H₄³⁺ as a long rectangle, lowest π state: a two-sided bound from Temple's inequality, with the next level bounded by Sturmians

An electron moves around these fixed nuclei, with positions (x, y, z) in bohr:
  1: charge 1 at (3.2, 1.6, 0)
  2: charge 1 at (3.2, −1.6, 0)
  3: charge 1 at (−3.2, 1.6, 0)
  4: charge 1 at (−3.2, −1.6, 0)
E is the lowest level that is odd in z. In atomic units, without the constant repulsion between the nuclei, H = −∇²/2 + V, where V is the sum over the nuclei of −(charge)/(distance from the nucleus). The lowest such state is χ = z times a positive function, as it has no nodes beyond those that its symmetry forces. Since ∇²χ = 0, ∇²(χf) = χΔf, where Δf = ∇²f + 2∇χ·∇f/χ.
A variational calculation with many Gaussians gives E ≈ −0.7051 (computed). It guides the search, but the proof does not rely on it. The task is to bound E from both sides, without a basis set. Proved bounds are rounded outwards at each step, and the window comes from the printed bounds.

Let E₁ be the next level among states that are odd in z and even in x and y, as the lowest one is. On these states (H − E)(H − E₁) ≥ 0, as no level lies between. For a trial state with mean ⟨H⟩ < E₁ and variance σ² = ⟨H²⟩ − ⟨H⟩², that gives
  ⟨H⟩ − σ²/(E₁ − ⟨H⟩) ≤ E ≤ ⟨H⟩ (Temple's inequality).
E₁ may be replaced by a proved lower bound that is still above ⟨H⟩, but not by a variational estimate, which is too high. So first bound E₁ from below.

Let T = (k² − ∇²)/2. By the Birman–Schwinger principle, H has as many levels below −k²/2 as −kT⁻¹V has eigenvalues above k. For one nucleus of charge Z, that operator's eigenvalues are Z/n, and its eigenfunctions are the Sturmians of shell n, which are hydrogen-like orbitals that all have the exponent k. Keep the shells n ≤ N on each nucleus, and raise its other eigenvalues to Z/(N + 1). In the inner product ⟨f|T|g⟩, that gives
  −kT⁻¹V ≤ C + F,
where the number C is the sum of Z/(N + 1) over the nuclei, and F is the sum of Z(1/n − 1/(N + 1)) times the projection on each shell that is kept. F has finite rank, so its eigenvalues are those of a small matrix of the Sturmians' overlaps. These are polynomials times exponentials, such as (1 + kR) exp(−kR) for two 1s Sturmians a distance R apart. If C plus F's second largest eigenvalue on these states is at most k, then E₁ ≥ −k²/2. Here are the smallest such k, rounded up, as shells are added:
  N | size of the matrix | C | k | F's two largest eigenvalues | −k²/2, rounded down
  2 | 1 | 1.333 | 1.34 | 0.194 and no other | −0.90
  3 | 4 | 1.000 | 1.14 | 0.348, 0.136 | −0.65
At k = 1.14, the condition was verified in interval arithmetic, which proves E₁ ≥ −0.65.

Terms that are alike share a coefficient, and are written as sums:
  Σ is over all the nuclei
  Σ_K is over the pairs (1, 2) and (3, 4), 3.2 apart
  Σ_L is over the pairs (1, 3) and (2, 4), 6.4 apart
  Σ_M is over the pairs (1, 4) and (2, 3), 7.2 apart
Inside a sum, a is the electron's distance from the first nucleus and b from the second. So |∇a| = 1 and Δa = 4/a, and c = ∇a·∇b is the cosine of the angle between the directions to the two nuclei. Also r² = x² + y² + z².

Now take ψ = χP, with P a combination of Slater-like functions, so that Hψ = χ(VP − ΔP/2). The variance is the mean square of Hψ/ψ − ⟨H⟩, the deviation of the local energy. The tables of regions show where that is large, but do not steer the search. Each round scans a fixed list of functions, with exponents and constants sized from the variational calculation, skipping any that are nearly combinations of those in use. Of the candidates that do not raise ⟨H⟩ too far, it keeps the one that gives the least σ². The others shown are sampled afterwards, favouring a low σ² or ⟨H⟩ but leaving out near-ties with the one kept. These rounds are only computed, and the last state is then treated rigorously.

Using the computed E, draw an exponent at random near 0.9√(−2E), and round it. Start with equal orbitals on all the nuclei, P = Σ(exp(−1.1a)).
Then ⟨H⟩ ≈ −0.611 and σ² ≈ 0.096. As ⟨H⟩ is above −0.65, this gives no lower bound yet.

Round 1. The variance comes from these regions:
  region | probability | share of σ² | mean deviation there
  within 1 of a nucleus | 6% | 64% | 0.9
  in between | 93% | 35% | −0.05
  over 5 from every nucleus | 1% | 1% | −0.19
Some of the candidates have these Laplacians:
  f = Σ_M(exp(−0.22a − 0.88b) + exp(−0.88a − 0.22b)), Δf = Σ_M((−0.88/a − 3.52/b + 0.0484(17 + 8c)) exp(−0.22a − 0.88b) + (−3.52/a − 0.88/b + 0.0484(17 + 8c)) exp(−0.88a − 0.22b)).
  f = Σ_M((a + b) exp(−0.55a − 0.55b)), Δf = Σ_M((4/a − 2.2(a + b)/a + 4/b − 2.2(a + b)/b − 2.2(1 + c) + 0.605(1 + c)(a + b)) exp(−0.55a − 0.55b)).
  f = Σ(exp(−1.1a)/(10 + a)), Δf = Σ((−4.4/(a(10 + a)) + 1.21/(10 + a) − 4/(a(10 + a)²) + 2.2/(10 + a)² + 2/(10 + a)³) exp(−1.1a)).
  f = Σ_L((a + b) exp(−0.55a − 0.55b)), Δf = Σ_L((4/a − 2.2(a + b)/a + 4/b − 2.2(a + b)/b − 2.2(1 + c) + 0.605(1 + c)(a + b)) exp(−0.55a − 0.55b)).
  f = Σ_L(exp(−0.55a − 0.55b)/(a + b)), Δf = Σ_L((−2.2/(a(a + b)) − 2.2/(b(a + b)) + 0.605(1 + c)/(a + b) − 4/(a(a + b)²) − 4/(b(a + b)²) + 2.2(1 + c)/(a + b)² + 4(1 + c)/(a + b)³) exp(−0.55a − 0.55b)).
  f = Σ(a exp(−1.1a)), Δf = Σ((4/a − 6.6 + 1.21a) exp(−1.1a)).
With the coefficients that minimize σ² for each of the 77 candidates, the results include:
  function | its coefficient | ⟨H⟩ | σ²
  Σ_M(exp(−0.22a − 0.88b) + exp(−0.88a − 0.22b)) | −7.9 | −0.7004 | 0.00326
  Σ_M((a + b) exp(−0.55a − 0.55b)) | 5.2 | −0.6978 | 0.00261
  Σ(exp(−1.1a)/(10 + a)) | −9.2 | −0.6716 | 0.0123
  Σ_L((a + b) exp(−0.55a − 0.55b)) | 5.1 | −0.6911 | 0.00474
  Σ_K(exp(−1.1b)/(10 + a) + exp(−1.1a)/(10 + b)) | −9.1 | −0.6149 | 0.0908
  Σ_L(exp(−0.55a − 0.55b)/(a + b)) | 390 | −0.6657 | 0.0230
  Σ(a exp(−1.1a)) | 0.96 | −0.6761 | 0.00942
Keep Σ_M((a + b) exp(−0.55a − 0.55b)). Rounded, P = Σ(exp(−1.1a)) + 5 Σ_M((a + b) exp(−0.55a − 0.55b)).
Then ⟨H⟩ ≈ −0.698 and σ² ≈ 0.0026. Temple's correction is about 0.0026/0.048 ≈ 0.054.

Round 2. The variance comes from these regions:
  region | probability | share of σ² | mean deviation there
  within 1 of a nucleus | 1% | 10% | 0.09
  in between | 90% | 81% | −0.005
  over 5 from every nucleus | 9% | 9% | 0.05
Some of the candidates have these Laplacians:
  f = Σ(a² exp(−2a)), Δf = Σ((10 − 16a + 4a²) exp(−2a)).
  f = Σ_L(exp(−0.55a − 0.55b)), Δf = Σ_L((−2.2/a − 2.2/b + 0.605(1 + c)) exp(−0.55a − 0.55b)).
  f = Σ_K(exp(−0.22a − 0.88b) + exp(−0.88a − 0.22b)), Δf = Σ_K((−0.88/a − 3.52/b + 0.0484(17 + 8c)) exp(−0.22a − 0.88b) + (−3.52/a − 0.88/b + 0.0484(17 + 8c)) exp(−0.88a − 0.22b)).
With the coefficients that minimize σ² for each of the 76 candidates, the results include:
  function | its coefficient | ⟨H⟩ | σ²
  Σ(a² exp(−2a)) | 0.89 | −0.70105 | 0.00175
  Σ_L(exp(−0.55a − 0.55b)) | no gain (meaning under about 1%)
  Σ_K(exp(−0.22a − 0.88b) + exp(−0.88a − 0.22b)) | −5.2 | −0.70382 | 6.89×10⁻⁴
Keep Σ_K(exp(−0.22a − 0.88b) + exp(−0.88a − 0.22b)). Rounded, P = Σ(exp(−1.1a)) − 6 Σ_M((a + b) exp(−0.55a − 0.55b)) − 5 Σ_K(exp(−0.22a − 0.88b) + exp(−0.88a − 0.22b)).
Then ⟨H⟩ ≈ −0.704 and σ² ≈ 7.0×10⁻⁴. Temple's correction is about 7.0×10⁻⁴/0.054 ≈ 0.013.

Round 3. The variance comes from these regions:
  region | probability | share of σ² | mean deviation there
  within 1 of a nucleus | 1% | 7% | 0.03
  in between | 92% | 74% | −0.004
  over 5 from every nucleus | 7% | 19% | 0.040
Some of the candidates have these Laplacians:
  f = Σ(a³ exp(−1.1a)), Δf = Σ((18a − 11a² + 1.21a³) exp(−1.1a)).
  f = exp(−1.1√(10 + r²)), Δf = (1.21r²/(10 + r²) + 1.1r²/((10 + r²)√(10 + r²)) − 5.5/√(10 + r²)) exp(−1.1√(10 + r²)).
  f = Σ_L(ab exp(−a − b)), Δf = Σ_L((4a/b + 4b/a − 6a − 6b + 2c + 2ab − 2ac − 2bc + 2abc) exp(−a − b)).
  f = Σ_K(exp(−1.1a − 0.55b) + exp(−0.55a − 1.1b)), Δf = Σ_K((−4.4/a − 2.2/b + 0.3025(5 + 4c)) exp(−1.1a − 0.55b) + (−2.2/a − 4.4/b + 0.3025(5 + 4c)) exp(−0.55a − 1.1b)).
  f = exp(−1.1√(30 + r²)), Δf = (1.21r²/(30 + r²) + 1.1r²/((30 + r²)√(30 + r²)) − 5.5/√(30 + r²)) exp(−1.1√(30 + r²)).
With the coefficients that minimize σ² for each of the 74 candidates, the results include:
  function | its coefficient | ⟨H⟩ | σ²
  Σ_M(exp(−1.1b)/(3 + a) + exp(−1.1a)/(3 + b)) | −4.0 | −0.70380 | 6.80×10⁻⁴
  Σ(a³ exp(−1.1a)) | 0.0078 | −0.70385 | 6.55×10⁻⁴
  exp(−1.1√(10 + r²)) | no gain
  Σ_L(ab exp(−a − b)) | −9.7 | −0.70413 | 5.86×10⁻⁴
  Σ_K(exp(−1.1a − 0.55b) + exp(−0.55a − 1.1b)) | 3.3 | −0.70448 | 3.32×10⁻⁴
  exp(−1.1√(30 + r²)) | 930 | −0.70484 | 1.54×10⁻⁴
Keep exp(−1.1√(30 + r²)). Rounded, P = Σ(exp(−1.1a)) − 17 Σ_M((a + b) exp(−0.55a − 0.55b)) − 5 Σ_K(exp(−0.22a − 0.88b) + exp(−0.88a − 0.22b)) + 930 exp(−1.1√(30 + r²)).
Then ⟨H⟩ ≈ −0.7048 and σ² ≈ 1.5×10⁻⁴. Temple's correction is about 1.5×10⁻⁴/0.055 ≈ 0.0027.

Round 4. The variance comes from these regions:
  region | probability | share of σ² | mean deviation there
  within 1 of a nucleus | 1% | 9% | 0.016
  in between | 93% | 69% | −0.002
  over 5 from every nucleus | 6% | 22% | 0.021
Some of the candidates have these Laplacians:
  f = Σ_M((a − b)² exp(−0.55a − 0.55b)), Δf = Σ_M((8(a − b)/a − 2.2(a − b)²/a − 8(a − b)/b − 2.2(a − b)²/b + 4(1 − c) + 0.605(1 + c)(a − b)²) exp(−0.55a − 0.55b)).
  f = Σ_M(b exp(−1.1a) + a exp(−1.1b)), Δf = Σ_M((4/b − 4.4b/a + 1.21b − 2.2c) exp(−1.1a) + (4/a − 4.4a/b + 1.21a − 2.2c) exp(−1.1b)).
  f = Σ_L((a² − b²) exp(−3a) + (b² − a²) exp(−3b)), Δf = Σ_L((−24a + 12b²/a + 9a² − 9b² + 12bc) exp(−3a) + (12a²/b − 24b − 9a² + 12ac + 9b²) exp(−3b)).
With the coefficients that minimize σ² for each of the 73 candidates, the results include:
  function | its coefficient | ⟨H⟩ | σ²
  Σ_M((a − b)² exp(−0.55a − 0.55b)) | 2.1 | −0.70497 | 9.84×10⁻⁵
  Σ_M(b exp(−1.1a) + a exp(−1.1b)) | −0.083 | −0.70492 | 1.00×10⁻⁴
  Σ_L((a² − b²) exp(−3a) + (b² − a²) exp(−3b)) | −0.0023 | −0.70484 | 1.52×10⁻⁴
  Σ_L(exp(−1.1b)/(10 + a) + exp(−1.1a)/(10 + b)) | −21 | −0.70492 | 1.08×10⁻⁴
  Σ_K(exp(−1.1a − 0.55b) + exp(−0.55a − 1.1b)) | 2.4 | −0.70497 | 8.20×10⁻⁵
Keep Σ_K(exp(−1.1a − 0.55b) + exp(−0.55a − 1.1b)). Rounded, P = Σ(exp(−1.1a)) − 11 Σ_M((a + b) exp(−0.55a − 0.55b)) − 5.5 Σ_K(exp(−0.22a − 0.88b) + exp(−0.88a − 0.22b)) + 550 exp(−1.1√(30 + r²)) + 2.4 Σ_K(exp(−1.1a − 0.55b) + exp(−0.55a − 1.1b)).
Then ⟨H⟩ ≈ −0.7050 and σ² ≈ 8.2×10⁻⁵. Temple's correction is about 8.2×10⁻⁵/0.055 ≈ 0.0015.

Round 5. The variance comes from these regions:
  region | probability | share of σ² | mean deviation there
  within 1 of a nucleus | 1% | 5% | 0.003
  in between | 93% | 59% | −0.001
  over 5 from every nucleus | 6% | 36% | 0.019
Some of the candidates have these Laplacians:
  f = r² exp(−1.1√(30 + r²)), Δf = (10 + 1.21r⁴/(30 + r²) + 1.1r⁴/((30 + r²)√(30 + r²)) − 9.9r²/√(30 + r²)) exp(−1.1√(30 + r²)).
  f = Σ(exp(−1.1a)/(3 + a)), Δf = Σ((−4.4/(a(3 + a)) + 1.21/(3 + a) − 4/(a(3 + a)²) + 2.2/(3 + a)² + 2/(3 + a)³) exp(−1.1a)).
  f = Σ_L((a − b)² exp(−0.55a − 0.55b)), Δf = Σ_L((8(a − b)/a − 2.2(a − b)²/a − 8(a − b)/b − 2.2(a − b)²/b + 4(1 − c) + 0.605(1 + c)(a − b)²) exp(−0.55a − 0.55b)).
  f = r² exp(−1.1√(10 + r²)), Δf = (10 + 1.21r⁴/(10 + r²) + 1.1r⁴/((10 + r²)√(10 + r²)) − 9.9r²/√(10 + r²)) exp(−1.1√(10 + r²)).
With the coefficients that minimize σ² for each of the 70 candidates, the results include:
  function | its coefficient | ⟨H⟩ | σ²
  r² exp(−1.1√(30 + r²)) | 2.1 | −0.705116 | 3.09×10⁻⁵
  Σ(exp(−1.1a)/(3 + a)) | −0.56 | −0.704974 | 8.05×10⁻⁵
  Σ_L((a − b)² exp(−0.55a − 0.55b)) | 0.55 | −0.705035 | 6.01×10⁻⁵
  r² exp(−1.1√(10 + r²)) | 0.51 | −0.705119 | 2.84×10⁻⁵
  Σ(a exp(−1.1a)) | 0.049 | −0.704979 | 8.08×10⁻⁵
Keep r² exp(−1.1√(10 + r²)). Rounded, P = Σ(exp(−1.1a)) − 10 Σ_M((a + b) exp(−0.55a − 0.55b)) − 5.5 Σ_K(exp(−0.22a − 0.88b) + exp(−0.88a − 0.22b)) + 440 exp(−1.1√(30 + r²)) + 2.6 Σ_K(exp(−1.1a − 0.55b) + exp(−0.55a − 1.1b)) + 0.5r² exp(−1.1√(10 + r²)).
Then ⟨H⟩ ≈ −0.70512 and σ² ≈ 2.9×10⁻⁵. Temple's correction is about 2.9×10⁻⁵/0.055 ≈ 5.3×10⁻⁴.
One more round still finds a gain, but only five rounds were planned, so stop here.

For the last state kept, integration with interval arithmetic on boxes, with separate bounds at the nuclei and far away, gives −0.705160 ≤ ⟨H⟩ ≤ −0.705072 and σ² ≤ 2.93×10⁻⁵. Temple's correction is at most 2.93×10⁻⁵/0.0550 ≤ 5.33×10⁻⁴, which proves −0.705693 ≤ E ≤ −0.705072, a window of 6.2×10⁻⁴.